Finite-size gap criteria for a 4-state chain with a matrix-product ground state

On an infinite chain with the states |0⟩, |1⟩, |2⟩, |3⟩, Ω has amplitudes ⋯A(s₁)A(s₂)⋯, where
A(0) = [[0,2], [0,0]]
A(1) = [[2,−2], [2,1]]
A(2) = [[2,−1], [−1,0]]
A(3) = [[0,3], [1,2]]
In H = Σhᵢ, each h projects 2 adjacent sites on the kernel of their density matrix in Ω. Bound the bulk gap Δ.

All bounds are rounded outwards (lower ones down, upper ones up). The percentage width comes from the printed bounds, as does the percentage after “at least”, which is rounded down.

The entries of A(s₁)A(s₂) give the 2-site states that occur in Ω:
(1,1): 4|01⟩ − 2|02⟩ + 2|03⟩ + 6|12⟩ − 2|13⟩ + 2|21⟩ + 5|22⟩ − |23⟩ + 6|31⟩ − 3|32⟩ + 3|33⟩
(1,2): 2|01⟩ + 4|03⟩ + 4|10⟩ − 6|11⟩ − 2|12⟩ + 2|13⟩ + 4|20⟩ − 5|21⟩ − 2|22⟩ + 4|23⟩ + 3|31⟩ + 6|33⟩
(2,1): 6|11⟩ + 3|12⟩ + |13⟩ − 2|21⟩ − 2|22⟩ + 6|31⟩ + 2|33⟩
(2,2): 4|10⟩ − 3|11⟩ − 2|12⟩ + 8|13⟩ − 2|20⟩ + 2|21⟩ + |22⟩ − 3|23⟩ + 2|30⟩ − |32⟩ + 7|33⟩
They span 4 of 16 dimensions. Products of length 1 span all 2×2 matrices and 2 sites have exactly 4 zero-energy states. So on any longer stretch those differ only by their end indices, and Ω is the infinite chain's only one. The range of h is the orthogonal complement, spanned by these vectors:
|00⟩
|02⟩ + |03⟩ − |20⟩ − |30⟩; |02⟩ − |20⟩ + |23⟩ − |32⟩; |01⟩ − |10⟩ + |12⟩ + |13⟩ − |21⟩ − |31⟩; |02⟩ − |03⟩ − |10⟩ + |22⟩ + |23⟩ + |32⟩ + |33⟩; |02⟩ + |03⟩ − |10⟩ + 2|30⟩; |02⟩ + |10⟩ + |12⟩ + |13⟩ + |22⟩ + |23⟩ + |32⟩ − |33⟩; 2|02⟩ + |20⟩ − |23⟩ − |30⟩ − |32⟩; 2|01⟩ − |03⟩ + |30⟩ + 2|32⟩; |02⟩ + |03⟩ − |10⟩ − |12⟩ + |13⟩ + |20⟩ + |21⟩ + |31⟩ − |32⟩ − |33⟩; |01⟩ − |02⟩ + |20⟩ + 2|21⟩ − 2|22⟩; |01⟩ − |02⟩ + |03⟩ + |10⟩ + 2|11⟩ + |22⟩ + |23⟩ − |30⟩ − 2|31⟩ + |32⟩ + |33⟩

H² is H plus anticommutators, and only those of overlapping terms can be negative. Projectors obey {h₁,h₂} ≥ −c(h₁ + h₂), where c² is the largest eigenvalue x < 1 of h₁h₂. Its distinct blocks with such an x above 0:
On the 63 states connected to |001⟩ h₁ and h₂ have ranks 47 and 47; x = 0.564
So c ≤ 0.751: H² ≥ (1 − 2c)H has coefficient −0.502 and fails.

Finite-size criteria. Let εₘ be the least nonzero level of m consecutive terms. Here ε₄ ≥ 0.2485, so for weights wⱼ the translates of (Σwⱼhⱼ)² sum to at least ε₄(Σwⱼ)²H/4, by Cauchy–Schwarz. That sum counts the products of terms n apart with weight qₙ = Σwⱼwⱼ₊ₙ. Compared with q₁H², it lacks only products of commuting terms, which are ≥ 0, and h² = h bounds its excess.
Knabe's flat weights: w = (1, 1, 1, 1), q = (4, 3, 2, 1), so 3H² + H ≥ (4²/4)·0.2485H, which is empty unless ε₄ > 1/4.
Gosset and Mozgunov's j(m + 1 − j): w = (2, 3, 3, 2), q = (26, 21, 12, 4), so 21H² + 5H ≥ (10²/4)·0.2485H, and Δ ≥ 0.0577.

The transfer map E(X) = ΣA(s)XA(s)ᵀ is [[8,−6,−6,18], [2,2,0,4], [2,0,2,4], [6,4,4,5]] on X₁₁,X₁₂,X₂₁,X₂₂. From (x − 2)(x − 17)(x² + 2x − 16) = 0 its top eigenvalue is λ = 17, with left eigenvector L = diag(2, 3) and right R = [[74,24], [24,53]]. The next in modulus is −5.123, so the correlation length is 0.834.

One site has density matrix [[424,−232,−20,636], [−232,1967,0,774], [−20,0,728,−396], [636,774,−396,2100]]/5219. A single mode Σₓe^(ikx)(Oₓ − ⟨O⟩)Ω is orthogonal to Ω, so Δ is at most its energy f/S, where f and S are the Fourier sums over all x of ⟨O₀†HOₓ⟩ and of the connected Cₓ = ⟨O₀†Oₓ⟩. Cₓ and S come from unrounded values. The 9 best distinct bounds from the |s⟩⟨t|, with k the best multiple of π/2 or π/3 for each O:
O | ⟨O⟩ | C₀, C₁, C₂ | f | k | S | Δ ≤
|1⟩⟨0| | −0.0445 | 0.0793, 0.0162, −0.00166 | 0.06578 + 0.01257 cos k | 0 | 0.1098 | 0.714
|1⟩⟨1| | 0.377 | 0.235, −0.0220, 0.00628 | 0.298 − 0.0252 cos k | π | 0.297 | 1.09
|1⟩⟨2| | 0 | 728/5219, −44/88723, 0.00272 | 0.129 + 0.00334 cos k | π | 0.148 | 0.850
|1⟩⟨3| | 0.148 | 0.380, 0.0224, 0.0147 | 0.287 + 0.0180 cos k | 0 | 0.453 | 0.674
|2⟩⟨1| | 0 | 0.377, −44/88723, 0.00272 | 0.510 − 0.00466 cos k | 0 | 0.380 | 1.33
|2⟩⟨2| | 0.139 | 0.120, 0.0248, 0.0141 | 0.1260 + 0.02280 cos k | 0 | 0.1987 | 0.749
|3⟩⟨0| | 0.122 | 0.0664, −0.0149, 0.00860 | 0.067027 − 0.013938 cos k | π | 0.11889 | 0.682
|3⟩⟨1| | 0.148 | 0.355, 0.0224, 0.0147 | 0.432 + 0.0550 cos k | π | 0.345 | 1.10
|3⟩⟨3| | 0.402 | 0.240, 0.0361, 0.0330 | 0.276 + 0.0395 cos k | 0 | 0.379 | 0.833
Optimizing a plane wave of one tensor B that replaces the A's on 1, 2, 3, 4 sites (12, 48, 192, 768 parameters, 3 s) gives Δ ≤ 0.2311, 0.2257, 0.2255, 0.2254 at k = π.

The lower bounds from each length follow, except Knabe's, which is never positive. A semidefinite program also finds a γ for which H² − γH splits into positive m-term pieces and positive distant products, so Δ ≥ γ.
m | largest matrix | εₘ ≥ | Gosset–Mozgunov | unknowns in the program | γ | seconds
2 | 63 | 0.2492 | none | 67 | 0.0929 | 0.04
3 | 255 | 0.2584 | none | 1771 | 0.2213 | 3
4 | 1023 | 0.2485 | 0.0577 | – | not run | 0.8

So 0.2213 ≤ Δ ≤ 0.2254, a width of 1.8% of the upper bound. The level ε₄ exceeds Δ by at least 10%.

Multiplying A(1) by t and rebuilding h gives these brackets, from γ on 3 terms and B on 3 sites:
t | correlation length | Δ
1/3 | 2.21 | 0.0419 to 0.0829
1/2 | 1.63 | 0.111 to 0.150
1 | 0.834 | 0.221 to 0.226
2 | 1.97 | 0.0100 to 0.0451
3 | 4.24 | 0 to 0.00776